Building a superpotential for a power-law potential, one function at a time

In the continuum in three dimensions, H = −∇² + V(r) (ħ = 1, mass ½), with V(r) = r⁵. Bound the lowest level E with ℓ = 0 and with ℓ = 1 by factorizing H. Errors are relative to the kinetic energy.

Bounds are rounded outwards (lower ones down, upper ones up). Errors come from the printed numbers, unless stated otherwise; those marked "under" are worst cases, rounded up.

For ℓ = 0 and any φ(r), let A = d/dr − 1/r + φ. On reduced radial functions H = A†A + L, where L = V + φ′ + 2φ/r − φ², so E ≥ inf L (Barta), as A†A ≥ 0. If the solution of Au = 0 has a finite norm and energy, it gives the upper bound ⟨L⟩. Maximizing inf L is a convex problem. Of 35 candidate terms, each step adds the one that does best and can be rounded and proved in interval arithmetic, with near ties going to the shorter formula. A few of the others, picked by rank, are compared with it, using unrounded and uncertified optima. The tables give each step's bounds, L at a few radii, and the time to round and prove the lower bound. Errors are measured from the middle of the node count's interval.

1. Alone, r leaves an error of 29%. Using r/√(4 + r²) instead would make it 1.3 times as large, and using r/(4 + r²) instead would make it 1.7 times as large. With φ = 1.5r, L = 4.5 − 2.25r² + r⁵ ≥ 3.24, tightest at r ≈ 0.97. Here u = r exp(−0.75r²).
2. Adding r e^(−0.25r²) removes 81% of the error. That gain would be 97% as large with r/√(4 + r²), under 1% with √(1 + r) and under 1% with a constant. With φ = 3.3r − 1.99r e^(−0.25r²), L = 9.9 − 10.89r² + r⁵ − 5.97e^(−0.25r²) + 14.129r²e^(−0.25r²) − 3.9601r²e^(−0.5r²) ≥ 3.93, tightest at r ≈ 0 and 1.1. Here u = r exp(−1.65r² − 3.98e^(−0.25r²)).
3. Adding r/(4 + r²) removes 87% of the error. That gain would be 99% as large with r e^(−r²), 51% with a constant and 32% with 1/r. With φ = 2.7r − 7r e^(−0.25r²) + 22.688r/(4 + r²), L = 8.1 − 7.29r² + r⁵ + 68.064/(4 + r²) − 122.5152r²/(4 + r²) − 560.121344r²/(4 + r²)² − 21e^(−0.25r²) + 41.3r²e^(−0.25r²) + 317.632r²e^(−0.25r²)/(4 + r²) − 49r²e^(−0.5r²) ≥ 4.069, tightest at r ≈ 0.69 and 1.3.
4. Adding r/√(4 + r²) removes 94% of the error. That gain would be 69% as large with r e^(−r²). With φ = 20.5r + 3.28r e^(−0.25r²) + 51.244r/(4 + r²) − 70.4567r/√(4 + r²), φ′ = 20.5 + 1.64(2 − r²)e^(−0.25r²) − 51.244(2 + r)(r − 2)/(4 + r²)² − 281.8268/(4 + r²)^(3/2) and L ≥ 4.0879, tightest at r ≈ 0 and 0.83.
5. Adding r/√(0.25 + r²) removes 94% of the error. That gain would be 99% as large with r e^(−4r²). With φ = 21.46r + 3.947r e^(−0.25r²) + 52.045r/(4 + r²) − 74.1358r/√(4 + r²) + 0.006537r/√(0.25 + r²), φ′ = 21.46 + 1.9735(2 − r²)e^(−0.25r²) − 52.045(2 + r)(r − 2)/(4 + r²)² − 296.5432/(4 + r²)^(3/2) + 0.013074/(1 + 4r²)^(3/2) and L ≥ 4.08909, tightest at r ≈ 0.45 and 0.97.

A validated node count gives 4.08915931 < E < 4.08915932, with a kinetic energy near 2.92.
step | lower | error | upper | error | L(0.1) | L(0.48) | L(0.81) | L(1.2) | L(2) | time
1 | 3.24 | 29% | 4.71 | 21% | 4.48 | 4.01 | 3.37 | 3.75 | 27.50 | 9 ms
2 | 3.93 | 5.5% | 4.105 | 0.54% | 3.94 | 4.04 | 4.03 | 3.96 | 14.79 | 50 ms
3 | 4.069 | 0.69% | 4.08995 | 0.027% | 4.114 | 4.080 | 4.073 | 4.073 | 8.130 | 0.1 s
4 | 4.0879 | 0.043% | 4.08915988 | 0.000019% | 4.0884 | 4.0901 | 4.0880 | 4.0895 | 4.232 | 0.2 s
5 | 4.08909 | 0.0024% | 4.089159330 | under 7×10⁻⁷% | 4.090081 | 4.089097 | 4.089115 | 4.089139 | 4.1098 | 0.4 s

Refitting without one term multiplies the final unrounded error by 260 (r), 75 (r e^(−0.25r²)), 450 (r/(4 + r²)), 230 (r/√(4 + r²)) and 17 (r/√(0.25 + r²)). At step 3 the dual optimum (uncertified), the lowest-energy distribution that these terms can't rule out, puts probabilities 0.7082 and 0.2918 at r ≈ 0.6502 and 1.303. Its ⟨r⟩ ≈ 0.841 and ⟨V⟩ ≈ 1.18 compare with the true 0.829 and 1.17.

For ℓ = 1, L = V + φ′ + 4φ/r − φ².

1. Alone, r leaves an error of 20%. Using r/√(25 + r²) instead would make it 1.1 times as large, and using r/(25 + r²) instead would make it 1.2 times as large. With φ = 2r, L = 10 − 4r² + r⁵ ≥ 6.71, tightest at r ≈ 1.2. Here u = r² exp(−r²).
2. Adding r e^(−0.04r²) removes 91% of the error. That gain would be 99% as large with r/√(25 + r²). With φ = 12.4r − 10.85r e^(−0.04r²), L = 62 − 153.76r² + r⁵ − 54.25e^(−0.04r²) + 269.948r²e^(−0.04r²) − 117.7225r²e^(−0.08r²) ≥ 7.749, tightest at r ≈ 0 and 1.2. Here u = r² exp(−6.2r² − 135.625e^(−0.04r²)).
3. Adding r^(5/2) removes 94% of the error. That gain would be 98% as large with r e^(−0.2r). With φ = 20.3r − 18.68r e^(−0.04r²) − 0.377r^(5/2), L = 101.5 − 2.4505r^(3/2) − 412.09r² + 15.3062r^(7/2) + 0.857871r⁵ − 93.4e^(−0.04r²) + 759.9024r²e^(−0.04r²) − 14.08472r^(7/2) e^(−0.04r²) − 348.9424r²e^(−0.08r²) ≥ 7.8416, tightest at r ≈ 0.78 and 1.4.

A validated node count gives 7.84766 < E < 7.84767, with a kinetic energy near 5.61.
step | lower | error | upper | error | L(0.3) | L(0.71) | L(1) | L(1.3) | L(2) | time
1 | 6.71 | 20% | 8.20 | 6.3% | 9.64 | 8.16 | 7.00 | 6.95 | 26.00 | 8 ms
2 | 7.749 | 1.8% | 7.8495 | 0.033% | 7.798 | 7.869 | 7.809 | 7.754 | 10.933 | 60 ms
3 | 7.8416 | 0.11% | u ∉ L² | – | 7.9317 | 7.8426 | 7.8452 | 7.8438 | 8.099 | 0.1 s

At step 3 the dual optimum (uncertified), the lowest-energy distribution that these terms can't rule out, puts probabilities 0.634 and 0.366 at r ≈ 0.803 and 1.41. Its ⟨r⟩ ≈ 1.03 and ⟨V⟩ ≈ 2.25 compare with the true 1.02 and 2.24.

These factorizations alone put the excitation energy between 3.7524 and 3.7605.